The monomer–dimer gas on a two-dimensional net with coordination 4 and 6

The infinite net has sites A and B in each cell (r₁,r₂). The bonds are A–A(1,0), A–B, A–B(0,−1), B–B(1,0), B–B(0,1) and their translates, where a bare letter means cell 0. Dimers cover bonds, no two sharing a site, with activity z = 1/4. Bound the pressure p = lim (ln Z)/N per site.

Bounds are rounded outwards (lower ones down, upper ones up). Gaps and percentages come from the printed numbers.

By Heilmann–Lieb the matching polynomial's roots are real, with squares x ≤ 4(6 − 1) = 20. So p is the mean of g(x) = ½ ln(1 + (1/4)x), whose derivatives alternate in sign. By Godsil, ⟨xᵏ⟩ counts closed walks of length 2k on the tree of self-avoiding paths.

From A, the paths of 1, 2, … steps number 4, 16, 70, 286, 1110, and the closed walks of 2, 4, … steps 4, 4² + 2×3 + 2×5 = 32, 4³ + 2×4×16 + 2×3² + 2×5² + 70 = 330, then 3888 and 49558.
From B, the paths of 1, 2, … steps number 6, 26, 102, 390, 1474, and the closed walks of 2, 4, … steps 6, 6² + 2×3 + 4×5 = 62, 6³ + 2×6×26 + 2×3² + 4×5² + 102 = 748, then 9734 and 132532.
With one ring of 3 bonds per cell, the mean first departs from that on the tree of all non-reversing paths at k = 3: 542 − 6×1/2 = 539.

For k = 0, 1, …, the moments mₖ = ⟨xᵏ⟩ begin 1, 5, 47, 539, 6811, 91045, 1261865, 17932339. The means of (20 − x)xᵏ begin 15, 53, 401, 3969, 45175, 559035.

A Gauss, Radau or Lobatto rule replaces the spectrum by a few weighted nodes with the same moments up to order K, fixing none, one or both ends of x's range as nodes. The others are the roots of a polynomial that is orthogonal under the weight which vanishes at those ends. The rule integrates a Hermite interpolant of g, whose remainder has one sign, so rules with a node at 0 give lower bounds and the others upper bounds.
K = 1: Lobatto gives (3/4) g(0) + (1/4) g(20), so p ≥ 0.223.
   Gauss gives g(5), so p ≤ 0.406.
K = 2: Radau gives (22/47) g(0) + (25/47) g(47/5), so p ≥ 0.321.
   Radau gives (225/247) g(53/15) + (22/247) g(20) ≈ 0.2883 + 0.0798, so p ≤ 0.369.
K = 3: Lobatto gives 0.39975 g(0) + 0.56338 g(401/53) + (243/6590) g(20) ≈ 0 + 0.299 + 0.033, so p ≥ 0.332.
   Gauss, from the roots of 11x² − 152x + 243, gives 0.6885 g((76 − √3103)/11) + 0.3115 g((76 + √3103)/11) ≈ 0.131 + 0.216, so p ≤ 0.347.
K = 4: Radau, from the roots of 243x² − 4361x + 14798, gives 0.29828 g(0) + 0.49722 g(4.5436) + 0.20450 g(13.403) ≈ 0 + 0.1887 + 0.1503, so p ≥ 0.3390.
   Radau, from the roots of 1603x² − 19141x + 24778, gives 0.6245 g(1.477) + 0.3599 g(10.46) + 0.01559 g(20) ≈ 0.0981 + 0.2313 + 0.0140, so p ≤ 0.3434.
K = 5: Lobatto, from the roots of 24778x² − 401353x + 1181107, gives 0.2701 g(0) + 0.4784 g(3.865) + 0.2450 g(12.33) + 0.006480 g(20) ≈ 0 + 0.1617 + 0.1723 + 0.0058, so p ≥ 0.3398.
   Gauss, from the roots of 2207x³ − 48600x² + 258654x − 198643, gives 0.495876 g(0.920559) + 0.35741 g(6.8715) + 0.1467 g(14.23) ≈ 0.05135 + 0.17868 + 0.11126, so p ≤ 0.3413.
K = 6: Radau, from the roots of 198643x³ − 5187564x² + 37875874x − 67405311, gives 0.2192 g(0) + 0.4083938 g(2.634084) + 0.260883 g(8.73778) + 0.111558 g(14.7431) ≈ 0 + 0.103309 + 0.151088 + 0.086152, so p ≥ 0.34054.
   Radau, from the roots of 3190437x³ − 64891156x² + 309848446x − 204230569, gives 0.4587 g(0.7824) + 0.360725 g(6.06344) + 0.1779192 g(13.49343) + 0.002657 g(20) ≈ 0.040973 + 0.166405 + 0.131263 + 0.002380, so p ≤ 0.34103.

Gaps are relative to the last row's midpoint, p ≈ 0.341, and some odd K are skipped.
K | p ≥ | p ≤ | gap/p
6 | 0.34054 | 0.34103 | 0.14%
7 | 0.34063 | 0.34080 | 0.050%
8 | 0.340713 | 0.340769 | 0.016%
10 | 0.3407328 | 0.3407396 | 0.0020%
12 | 0.34073519 | 0.34073604 | 0.00025%
These rules and 12 exact moments took 1 s. The Mayer series begins 5/8 − 47/64 + 539/384 − 6811/2048 ≈ −2.031, with growing terms. Over a range of z, K = 8 gives:
z | p ≥ | p ≤
1/16 | 0.124388 | 0.124389
1/8 | 0.212707 | 0.212710
1/4 | 0.340713 | 0.340769
1/2 | 0.51039 | 0.51103
1 | 0.7181 | 0.7220
5/2 | 1.037 | 1.058

The covered share of the sites is ρ = ⟨zx/(1 + zx)⟩. Its derivatives in x alternate too, and the rules without the top node are Padé approximants. These are the first few.
ρ ≤ 5z/(1 + 5z) ≤ 0.5556
ρ ≥ 25z/(5 + 47z) ≥ 0.3731
ρ ≤ (55z + 243z²)/(11 + 152z + 243z²) ≤ 0.4509
ρ ≥ (1215z + 10384z²)/(243 + 4361z + 14798z²) ≥ 0.4219
ρ ≤ (11035z + 139271z² + 198643z³)/(2207 + 48600z + 258654z² + 198643z³) ≤ 0.4332
K = 12 gives 0.4300707 ≤ ρ ≤ 0.4300805. The Bethe approximation, which ignores rings, gives p ≈ 0.34103, and that lies 0.086% of p above the upper bound.